Sharing out the kinetic energy in H₅⁴⁺ as a trigonal umbrella

Nucleus 1 (charge 1) is at (0,0,0); nuclei 2–4 (charge 1) are at height z = −1.6, 2.4 from the z axis, at azimuths 0°, 120° and 240°; nucleus 5 (charge 1) is at (0,0,3.2). They are held fixed. An electron in ℝ³, at distances r₁, …, r₅ from them, has H = −½Δ − 1/r₁ − … − 1/r₅ in atomic units. How well do fragments of fewer than 5 nuclei bound its ground energy E from below?

Bounds are rounded outwards (lower ones down, upper ones up). Gaps, and the percentages of them closed, come from the printed bounds.

The point group C₃v makes the sites within {2–4} equivalent. The distances are
site | to 1 | to 2 | to 3 | to 4 | to 5
1 | 0 | 2.88 | 2.88 | 2.88 | 3.2
2 | 2.88 | 0 | 4.16 | 4.16 | 5.37
5 | 3.2 | 5.37 | 5.37 | 5.37 | 0

If H is an average of Hamiltonians with charges on fewer sites, E is at least the average of their ground energies, since H's ground state is a trial state for each of these fragments. If each fragment's weight is shared among its images under C₃v, it's enough to match the total charges 1 on {1}, 3 on {2–4} and 1 on {5}. Single atoms do best with charge 5 each and the weights 1/5, 3/5 and 1/5, which gives E ≥ −12.5. For more sites, a search with linear programs picks weights, and charges in steps of 0.5. Pairs are certified in spheroidal coordinates, larger fragments by Birman–Schwinger.

With nearest-neighbour pairs:
−½Δ − 4/r₁ − 4/r₅ (sites 3.2 apart) ≥ −9.252, weight 1/4
−½Δ − 4/r₂ ≥ −8, weight 3/4
The charges add up: (1/4)(4) = 1 on {1}; (3/4)(4) = 3 on {2–4}; (1/4)(4) = 1 on {5}. So E ≥ −(1/4)(9.252) − (3/4)(8) ≥ −8.313.

With all pairs:
−½Δ − 2.5/r₁ − 2.5/r₂ (sites 2.88 apart) ≥ −4.022, weight 2/5
−½Δ − 2.5/r₂ − 2.5/r₃ (sites 4.16 apart) ≥ −3.730, weight 1/5
−½Δ − 2.5/r₂ − 2.5/r₅ (sites 5.37 apart) ≥ −3.592, weight 2/5
The charges add up: (2/5)(2.5) = 1 on {1}; (2/5)(2.5) + (1/5)(5) + (2/5)(2.5) = 3 on {2–4}; (2/5)(2.5) = 1 on {5}. So E ≥ −(2/5)(4.022) − (1/5)(3.730) − (2/5)(3.592) ≥ −3.792.

With triples:
−½Δ − 2/r₁ − 2/r₂ − 2/r₃ (sites 2.88, 2.88, 4.16 apart) ≥ −3.433, weight 1/3
−½Δ − 1.5/r₁ − 1.5/r₂ − 1.5/r₅ (sites 2.88, 3.2, 5.37 apart) ≥ −2.158, weight 2/9
−½Δ − 1.5/r₂ − 1.5/r₃ − 1.5/r₅ (sites 4.16, 5.37, 5.37 apart) ≥ −1.803, weight 4/9
The charges add up: (1/3)(2) + (2/9)(1.5) = 1 on {1}; (1/3)(4) + (2/9)(1.5) + (4/9)(3) = 3 on {2–4}; (2/9)(1.5) + (4/9)(1.5) = 1 on {5}. So E ≥ −(1/3)(3.433) − (2/9)(2.158) − (4/9)(1.803) ≥ −2.426.

With quadruples:
−½Δ − 1/r₁ − 1.5/r₂ − 1.5/r₃ − 1.5/r₄ (sites 2.88, 2.88, 2.88, 4.16, 4.16, 4.16 apart) ≥ −2.330, weight 2/9
−½Δ − 1/r₁ − 1/r₂ − 1/r₃ − 1/r₅ (sites 2.88, 2.88, 3.2, 4.16, 5.37, 5.37 apart) ≥ −1.545, weight 1/3
−½Δ − 1/r₁ − 1.5/r₂ − 1.5/r₃ − 1.5/r₅ ≥ −2.223, weight 4/9
The charges add up: (2/9)(1) + (1/3)(1) + (4/9)(1) = 1 on {1}; (2/9)(4.5) + (1/3)(2) + (4/9)(3) = 3 on {2–4}; (1/3)(1) + (4/9)(1.5) = 1 on {5}. So E ≥ −(2/9)(2.330) − (1/3)(1.545) − (4/9)(2.223) ≥ −2.021.

All 5 nuclei together, with 15 Sturmian shells each, give −1.8809 ≤ E ≤ −1.8771 in 2.1 s. Gaps are measured from −1.8771.
fragments | site sets tried | lower | gap/(−E) | previous gap closed | added time
atoms | 3 | −12.5 | 566% | – | –
nearest-neighbour pairs | 2 | −8.313 | 343% | 39% | 0.2 s
all pairs | 4 | −3.792 | 102% | 70% | 0.2 s
triples | 4 | −2.426 | 29% | 71% | 12 s
quadruples | 3 | −2.021 | 7.7% | 74% | 10 s

By weight, the chosen pairs are 4.13 apart, against 4.04 over all 10 pairs. Searching again without one pair and its equivalents takes −3.792 to −5.035 for {2,3}, −3.808 for {1,2} and −3.808 for {2,5}. The pair bound lets each fragment choose its own state, with these uncertified moments:
state | ⟨−½Δ⟩ | ⟨1/r⟩ at 1 | ⟨1/r⟩ at 2–4 | ⟨1/r⟩ at 5
{1,2}, charges 2.5, 2.5 | 2.99 | 1.40 | 1.40 | –
{2,3}, charges 2.5, 2.5 | 3.11 | – | 1.37 | –
{2,5}, charges 2.5, 2.5 | 3.12 | – | 1.34 | 1.34
all 5 | 0.51 | 0.943 | 0.387 | 0.283
On average they pay 3.07 of kinetic energy for 6.86 of attraction, where the real state pays 0.51 for 2.4.

The nuclei repel by at least 2.633, so the −2.426 from triples, unlike the atoms' bound, puts this geometry above −0.5, the energy of hydrogen and 4 distant bare nuclei.